Heat-bath dynamics of the Lifson–Roig helix–coil model

Each residue of an infinite chain is coil (c) or helical (h). A configuration's weight has a factor 2 for each h between two h's and 1/2 for each h that is next to a c. At rate 1 each site is redrawn given all the others. Bound the generator's gap Δ in equilibrium.

All bounds are rounded outwards (lower ones down, upper ones up). The percentage width comes from the printed bounds, as does the percentage after “at least”, which is rounded down.

Minus the generator is H = Σhᵢ, with projectors hᵢ = 1 − (conditional average over site i). In each context, with a dot for that site, the odds of c:h are
2:1 in cc·cc cc·ch cc·hc ch·cc ch·ch hc·cc hc·ch hc·hc
1:2 in cc·hh ch·hc hc·hh hh·cc hh·ch
1:8 in ch·hh hh·hc
1:32 in hh·hh

Path coupling gives Δ ≥ κ if a one-site difference between two copies always heals faster, by κ, than it spreads. It spreads to a neighbour at the difference of that neighbour's two flip rates. The worst contexts, one for each net rate:
context | healing rate | spreading rates at offsets −2,−1,1,2 | net
ccch·hccc | 1 | 1/3, 1/3, 1/3, 1/3 | −1/3
cchh·hhhc | 1 | 1/3, 5/9, 10/33, 2/9 | −41/99
cchh·hchc | 1 | 1/3, 5/9, 1/3, 2/9 | −4/9
ccch·hhcc | 1 | 1/3, 1/3, 5/9, 1/3 | −5/9
cchh·hhcc | 1 | 1/3, 5/9, 5/9, 1/3 | −7/9
So it fails.

H² is H plus anticommutators, and only nearby ones can be negative. They obey {hᵢ,hⱼ} ≥ −c(hᵢ + hⱼ), with c the largest canonical correlation below 1 between the two sites, given the rest. The leading cases at each distance, one for each nonzero value:
context | joint weights | c²
cc··hc | [[2,1], [1,2]] | 3²/(3·3·3·3) = 1/9
cc··hh | [[2,4], [1,8]] | 12²/(6·9·3·12) = 2/27
ch··hc | [[2,1], [1,8]] | 15²/(3·9·3·9) = 25/81
ch··hh | [[2,4], [1,32]] | 60²/(6·33·3·36) = 50/297
hh··hh | [[1,2], [2,64]] | 60²/(3·66·3·66) = 0.0918
cc·h·cc | [[2,1], [1,2]] | 3²/(3·3·3·3) = 1/9
cc·h·hc | [[2,4], [1,8]] | 12²/(6·9·3·12) = 2/27
cc·h·hh | [[2,16], [1,32]] | 48²/(18·33·3·48) = 8/297
ch·h·hc | [[1,2], [2,16]] | 12²/(3·18·3·18) = 4/81
ch·h·hh | [[1,8], [2,64]] | 48²/(9·66·3·72) = 16/891
hh·h·hh | [[1,8], [8,256]] | 192²/(9·264·9·264) = 64/9801
So c ≤ 5/9 and 1/3 at distances 1 and 2: H² ≥ (1 − 2Σc)H has coefficient −7/9 and fails.

The transfer matrix on cc, ch, hc, hh is [[2,2,0,0], [0,0,1,1], [2,2,0,0], [0,0,1,4]]/2. From x(4x³ − 12x² + 6x + 3) = 0 its top eigenvalue is 2.131, with left vector (1, 1, 1.131, 3.820) and right (1, 1.131, 1, 3.820). Unrounded, these give P(ccc) = 0.026, P(cch) = 0.030, P(chc) = 0.013, P(chh) = 0.050, P(hcc) = 0.030, P(hch) = 0.034, P(hhc) = 0.050, P(hhh) = 0.767.

Upper bounds. A test function Σₓe^(ikx)uₓ gives Δ ≤ f/S, its Dirichlet form over its variance, per site. Below, [w] is 1 where the string w occurs and 0 elsewhere. For u = [c] at k = 0, f sums probability × rate × |change|² over one direction of each move that contributes: c(h→c)c 0.01314 × 2/3 × 1; c(h→c)hc 0.003084 × 2/3 × 1; c(h→c)hh 0.04712 × 1/3 × 1; ch(h→c)c 0.003084 × 2/3 × 1; ch(h→c)hc 0.002895 × 1/3 × 1; ch(h→c)hh 0.04423 × 1/9 × 1; hh(h→c)c 0.04712 × 1/3 × 1; hh(h→c)hc 0.04423 × 1/9 × 1; hh(h→c)hh 0.6757 × 1/33 × 1. S is the Fourier sum of the covariances at all distances, and both come from unrounded values. The best few distinct bounds from each length of string, with k the best multiple of π/2 or π/3 for each u:
u | mean | covariance at distance 0, 1, … | k | S | f | Δ ≤
[c] | 0.119 | 0.105, 0.0418, 0.0252 | 0 | 0.299 | 0.0756 | 0.253
[cc] | 0.0560 | 0.0529, 0.0232, 0.00920 | 0 | 0.142 | 0.0706 | 0.498
[hh] | 0.817 | 0.149, 0.0991, 0.0520 | 0 | 0.580 | 0.161 | 0.278
[ccc] | 0.0263 | 0.0256, 0.0116, 0.00510 | 0 | 0.06849 | 0.05397 | 0.788
[hhh] | 0.767 | 0.179, 0.132, 0.0873 | 0 | 0.821 | 0.256 | 0.312
[hhhh] | 0.720 | 0.202, 0.157, 0.116, 0.0769 | 0 | 1.082 | 0.3772 | 0.349
Optimizing u on 3, 4, 5, 7, 9 sites (4, 8, 16, 64, 256 parameters, 0.6 s) gives Δ ≤ 0.250, 0.2476, 0.2468, 0.2463, 0.2462 at k = 0.

Lower bounds. Let εₘ be the least nonzero level of m consecutive terms with the worst fixed boundary. Terms more than 2 apart commute, so their products are ≥ 0, and ‖h‖ ≤ 1. Squaring the block and adding its translates, as Knabe did, then gives Δ ≥ (mεₘ − 2²)/(m − 2), which no length below makes positive. A semidefinite program also finds a γ for which H² − γH splits into positive m-term pieces and positive distant products, so Δ ≥ γ.
m | largest matrix | εₘ ≥ | that boundary | unknowns in the program | γ | seconds
3 | 8 | 0.3840 | ch…hc | 96 | 0.186 | 0.09
4 | 16 | 0.3343 | ch…hc | 448 | 0.209 | 0.2
5 | 32 | 0.3098 | ch…hc | 1920 | 0.227 | 3
6 | 64 | 0.2942 | ch…hc | 7936 | 0.2377 | 103
7 | 128 | 0.2822 | cc…hc | – | not run | 0.1
8 | 256 | 0.2712 | cc…cc | – | not run | 0.6

So 0.2377 ≤ Δ ≤ 0.2462, a width of 3.5% of the upper bound. The level ε₈ exceeds Δ by at least 10%.